Heat-bath dynamics of the antiferromagnetic Ising chain in a field

Each site of an infinite chain has a spin + or −. A configuration's weight has a factor 1/2 for each pair of equal neighbours and 4 for each + spin. At rate 1 each site is redrawn given all the others. Bound the generator's gap Δ in equilibrium.

All bounds are rounded outwards (lower ones down, upper ones up). The percentage width comes from the printed bounds, as does the percentage after “at least”, which is rounded down.

Minus the generator is H = Σhᵢ, with projectors hᵢ = 1 − (conditional average over site i). In each context, with a dot for that site, the odds of +:− are
1:1 in +·+
4:1 in +·− −·+
16:1 in −·−

Path coupling gives Δ ≥ κ if a one-site difference between two copies always heals faster, by κ, than it spreads. It spreads to a neighbour at the difference of that neighbour's two flip rates. The worst contexts, one for each net rate:
context | healing rate | spreading rates at offsets −1,1 | net
−+·+− | 1 | 12/85, 12/85 | 61/85
++·+− | 1 | 3/10, 12/85 | 19/34
++·++ | 1 | 3/10, 3/10 | 2/5
So Δ ≥ 2/5.

On 2 free sites (in parentheses) between fixed ones, the nonzero blocks of H are
+(++,+−,−+,−−)+: [[10,−5,−5,0], [−5,7,0,−2], [−5,0,7,−2], [0,−8,−8,16]]/10, eigenvalues 0, 7/10, 13/10, 2
+(++,+−,−+,−−)− (and 1 more with this spectrum): [[119,−34,−85,0], [−136,170,0,−34], [−85,0,95,−10], [0,−136,−160,296]]/170, characteristic polynomial x(x − 2)(425x² − 850x + 407), eigenvalues 0, (85 − 3√34)/85, (85 + 3√34)/85, 2
−(++,+−,−+,−−)−: [[34,−17,−17,0], [−68,73,0,−5], [−68,0,73,−5], [0,−80,−80,160]]/85, eigenvalues 0, 73/85, 97/85, 2

On 3 free sites, the slowest blocks of H are
+(+++,++−,+−+,+−−,−++,−+−,−−+,−−−)+: [[255,−85,−85,0,−85,0,0,0], [−85,204,0,−34,0,−85,0,0], [−85,0,153,−34,0,0,−34,0], [0,−136,−136,306,0,0,0,−34], [−85,0,0,0,204,−85,−34,0], [0,−85,0,0,−85,180,0,−10], [0,0,−136,0,−136,0,306,−34], [0,0,0,−136,0,−160,−136,432]]/170, eigenvalues 0, 0.622, 1, 1.35, 1.69, …
+(+++,++−,+−+,+−−,−++,−+−,−−+,−−−)− (and 1 more with this spectrum): [[204,−34,−85,0,−85,0,0,0], [−136,255,0,−34,0,−85,0,0], [−85,0,129,−10,0,0,−34,0], [0,−136,−160,330,0,0,0,−34], [−85,0,0,0,153,−34,−34,0], [0,−85,0,0,−136,231,0,−10], [0,0,−136,0,−136,0,282,−10], [0,0,0,−136,0,−160,−160,456]]/170, eigenvalues 0, 0.659, 1, 1.33, 1.74, …

A short certificate, checked exactly, is M = {h₁,h₂} + ΣᵢΣ_P aᵢ(P) Pᵢ ≥ 0, where h = ΣP, with one projector P for each context:
context | a₁, a₂ | 1 − Σa
+·+ | 0.25, 0.29 | 0.46
+·− | 0.4, 0.14 | 0.46
−·+ | 0.15, 0.39 | 0.46
−·− | 0.2, 0.34 | 0.46
The anticommutators have total weight 1 at distance 1, as in H², and farther terms commute and have products ≥ 0. So the translates of M add up to at most H² − 0.46H, and Δ ≥ 0.46.

The transfer matrix on +, − is [[4,2], [8,1]]/2. From 2x² − 5x − 6 = 0 its top eigenvalue is (5 + √73)/4, with left vector (1, 0.3465) and right (1, 1.386). Unrounded, these give P(++) = 0.39903, P(+−) = 0.27653, P(−+) = 0.27653, P(−−) = 0.04791.

Upper bounds. A test function Σₓe^(ikx)uₓ gives Δ ≤ f/S, its Dirichlet form over its variance, per site. Below, [w] is 1 where the string w occurs and 0 elsewhere. For u = spin at k = π, f sums probability × rate × |change|² over one direction of each move that contributes: +(−→+)+ 0.23570 × 1/2 × 4; +(−→+)− 0.040834 × 4/5 × 4; −(−→+)+ 0.040834 × 4/5 × 4; −(−→+)− 0.0070745 × 16/17 × 4. S is the Fourier sum of the covariances at all distances, and both come from unrounded values. The best few distinct bounds from each length of string, with k the best multiple of π/2 or π/3 for each u:
u | mean | covariance at distance 0, 1, … | k | S | f | Δ ≤
spin | 0.351 | 0.877, −0.229, 0.0600 | π | 1.498 | 0.7594 | 0.507
[++] | 0.399 | 0.240, 0.0765, −0.0200 | 2π/3 | 0.1946 | 0.1832 | 0.942
[+−] | 0.277 | 0.200, −0.0765, 0.0200 | π | 0.407 | 0.255 | 0.627
[+−+] | 0.236 | 0.180, −0.0556, 0.0267 | π | 0.364 | 0.195 | 0.536
[−+−] | 0.113 | 0.100, −0.0128, 0.0267 | π | 0.1983 | 0.1694 | 0.855
[+−+−] | 0.0965 | 0.0872, −0.00931, 0.0244, −0.00931 | π | 0.180 | 0.166 | 0.923
Optimizing u on 2, 3, 4, 7, 9 sites (2, 4, 8, 64, 256 parameters, 0.4 s) gives Δ ≤ 0.5069, 0.504795, 0.504788, 0.504788, 0.504788 at k = π.

Lower bounds. Let εₘ be the least nonzero level of m consecutive terms with the worst fixed boundary. Terms more than 1 apart commute, so their products are ≥ 0, and ‖h‖ ≤ 1. Squaring the block and adding its translates, as Knabe did, then gives Δ ≥ (mεₘ − 1)/(m − 1). Gosset and Mozgunov's weights j(m + 1 − j) on the terms give (35/32)(ε₅ − 1/7) at m = 5. More flexibly, a semidefinite program makes Σᵢⱼhᵢhⱼ/(m − |i − j|) − γΣhᵢ/m + Y⊗1 − 1⊗Y ≥ 0 on the block, where Y acts on the excited states of m − 1 terms, within each class of strings that they connect. Over all translates Y cancels and only distant products are missing, so H² ≥ γH and Δ ≥ γ.
m | largest matrix | εₘ ≥ | that boundary | Knabe | Gosset–Mozgunov | unknowns in Y | γ | seconds
2 | 4 | 7/10 | +…+ | 2/5 | 2/5 | 4 | 0.474 | 0.01
3 | 8 | 0.6218 | +…+ | 0.4327 | 0.446 | 24 | 0.5017 | 0.01
4 | 16 | 0.5826 | +…+ | 0.443 | 0.455 | 112 | 0.504749 | 0.04
5 | 32 | 0.5607 | +…+ | 0.450 | 0.457 | – | not run | <0.01
6 | 64 | 0.5468 | +…+ | 0.456 | 0.455 | – | not run | <0.01
7 | 128 | 0.5375 | +…+ | 0.460 | 0.454 | – | not run | 0.02
8 | 256 | 0.5310 | +…+ | 0.464 | 0.452 | – | not run | 0.1

What mattered at m = 4. Each version of that inequality is limited by a worst block state (uncertified), whose products at distance 0, 1, … add up to about the best γ, in units of its energy. With Y = 0 it has 15, 35, 35, 15% of its energy on successive terms, whereas Y forces equal shares.
version | % of its energy in the leading contexts | products by distance | γ
Y = 0 | +·+: 63, +·−: 17, −·+: 17, −·−: 3 | 1.000, −0.559, 0.005, ≈0 | 0.445
no products beyond distance 1 | +·+: 58, +·−: 19, −·+: 19, −·−: 4 | 1.000, −0.511 | 0.488
full | +·+: 60, +·−: 18, −·+: 18, −·−: 4 | 1.000, −0.500, 0.005, ≈0 | 0.504749

So 0.504749 ≤ Δ ≤ 0.504788, a width of 0.0077% of the upper bound. The level ε₈ exceeds Δ by at least 5.1%.